The low levels of Li₂H₆¹¹⁺ as a piece of the square lattice

Nuclei 1–8, of charges 1, 3, 1, 1, 1, 1, 3, 1, are fixed in the xy plane at (0,0), (0,1), (1,1), (2,1), (2,2), (3,2), (4,2) and (4,3), in units of 0.5. An electron in ℝ³, at distances r₁, …, r₈ from them, has H = −½Δ − 1/r₁ − 3/r₂ − 1/r₃ − 1/r₄ − 1/r₅ − 1/r₆ − 3/r₇ − 1/r₈ in atomic units. Which levels lie below −5.95125, and in what order?

Bounds are rounded outwards (lower ones down, upper ones up). Gaps come from the printed bounds.

The point group C₂h makes the sites within {1,8}, {2,7}, {3,6} and {4,5} equivalent. Its 4 symmetry sectors are named here by a function that belongs to each, about the centroid, (s) being the invariant one. The second level of (s) is called 2(s). One s orbital on each of the 8 sites spans 4×(s) and 4×(x), and the 24 p orbitals span 8×(s), 8×(x), 4×(z) and 4×(xz).

The table gives the distances Rᵢⱼ and, from their unrounded values, the potential of the other charges Zⱼ and ⟨H⟩ (rounded up) in each nucleus's own 1s orbital.
site | to 1 | to 2 | to 3 | to 4 | to 5 | to 6 | to 7 | to 8 | Σ Zⱼ/Rᵢⱼ | 1s energy
1 | 0 | 0.5 | 0.707 | 1.12 | 1.41 | 1.80 | 2.24 | 2.5 | 11.3 | −7.50
2 | 0.5 | 0 | 0.5 | 1 | 1.12 | 1.58 | 2.06 | 2.24 | 8.43 | −12.4
3 | 0.707 | 0.5 | 0 | 0.5 | 0.707 | 1.12 | 1.58 | 1.80 | 14.2 | −8.63
4 | 1.12 | 1 | 0.5 | 0 | 0.5 | 0.707 | 1.12 | 1.41 | 12.7 | −8.68

By Birman–Schwinger, the levels below −(3.45)²/2 are as many as the eigenvalues above 3.45 of Σ ZᵢPᵢₙ/n, where Zᵢ is site i's charge and Pᵢₙ projects on its shell n of Sturmians (hydrogen orbitals with exponent 3.45) in the inner product of −½Δ + 5.95125. Past shell N, replacing 1/n by 0 can only lower that count, and by 1/(N+1) only raise it. The larger count is finite once 12/(N+1) < 3.45, from N = 3 on. Interval arithmetic gives these numbers of levels in each sector, and of states in all:
N | (s) | (x) | (z) | (xz) | states | time
2 | ≥1 | ≥1 | ≥0 | ≥0 | ≥2 | 20 ms
3 | 2–8 | 1–6 | 0–2 | 0–2 | 3–18 | 50 ms
4 | 2–5 | 2–5 | 1 | 0–1 | 5–12 | 60 ms
6 | 4 | 3–4 | 1 | 1 | 9–10 | 0.2 s
8 | 4 | 3 | 1 | 1 | 9 | 0.5 s
So exactly 9 states, not counting spin, lie below −5.95125.

Moving the exponent from 3.45 until a count changes encloses each level E.
level | N=4 (0.4 s) | N=6 (0.7 s) | N=10 (5.4 s) | functions | last gap/(−E)
1(s) | [−14.6, −11.7] | [−13.70, −12.81] | [−13.46, −13.28] | 880 | 1%
2(s) | [−11.2, −7.9] | [−10.6, −9.3] | [−10.30, −10.08] | 880 | 2%
3(s) | [−8.03, −5.20] | [−7.25, −6.48] | [−7.06, −6.93] | 880 | 2%
4(s) | [−6.95, −4.92] | [−6.43, −6.00] | [−6.309, −6.235] | 880 | 1%
1(x) | [−14.4, −10.3] | [−13.4, −11.9] | [−12.96, −12.69] | 880 | 2%
2(x) | [−8.72, −7.04] | [−8.26, −7.92] | [−8.165, −8.118] | 880 | 0.6%
3(x) | [−8.17, −4.22] | [−7.30, −5.98] | [−7.00, −6.81] | 880 | 3%
1(z) | [−8.06, −6.82] | [−7.81, −7.61] | [−7.771, −7.752] | 660 | 0.2%
1(xz) | [−7.26, −4.67] | [−6.71, −6.18] | [−6.594, −6.538] | 660 | 0.9%
Of 27 pairs of levels in different sectors, these columns order 10, 21 and 26. N = 10 proves 1(s) < 1(x) < 2(s) < 2(x) < 1(z) < (3(s), 3(x), overlapping) < 1(xz) < 4(s).

The counts are also what Lehmann's method needs. If (H−λ)(H+5.95125) is negative on the span of m independent trial functions of a sector, the top m of its counted levels lie above λ. With Ritz's upper bounds, even-tempered s, p, d and f Gaussians of that symmetry give
1(s) in [−13.392692, −13.392632], 2(s) in [−10.225633, −10.225550], 3(s) in [−7.01911, −7.01892] and 4(s) in [−6.28558, −6.28513] (428 functions, 46 s);
1(x) in [−12.865408, −12.865325], 2(x) in [−8.150703, −8.150628] and 3(x) in [−6.94891, −6.94869] (428 functions, 47 s).
Taking the better of each pair of bounds, 1(s) < 1(x) < 2(s) < 2(x) < 1(z) < 3(s) < 3(x) < 1(xz) < 4(s).

The first excitation, to 1(x), costs between 0.527 and 0.528.

With all lengths times 0.5, N = 10 gives 1(s) in [−21.487, −21.437], 1(x) in [−18.09, −17.96], 2(s) in [−11.45, −11.33], 2(x) in [−11.450, −11.435], 1(z) in [−11.1026, −11.0942], 3(s) in [−8.702, −8.632], 3(x) in [−7.553, −7.485], 1(xz) in [−7.859, −7.835] and 4(s) in [−8.149, −8.113]. So on the way 3(x) crosses 1(xz), 3(x) crosses 4(s) and 1(xz) crosses 4(s).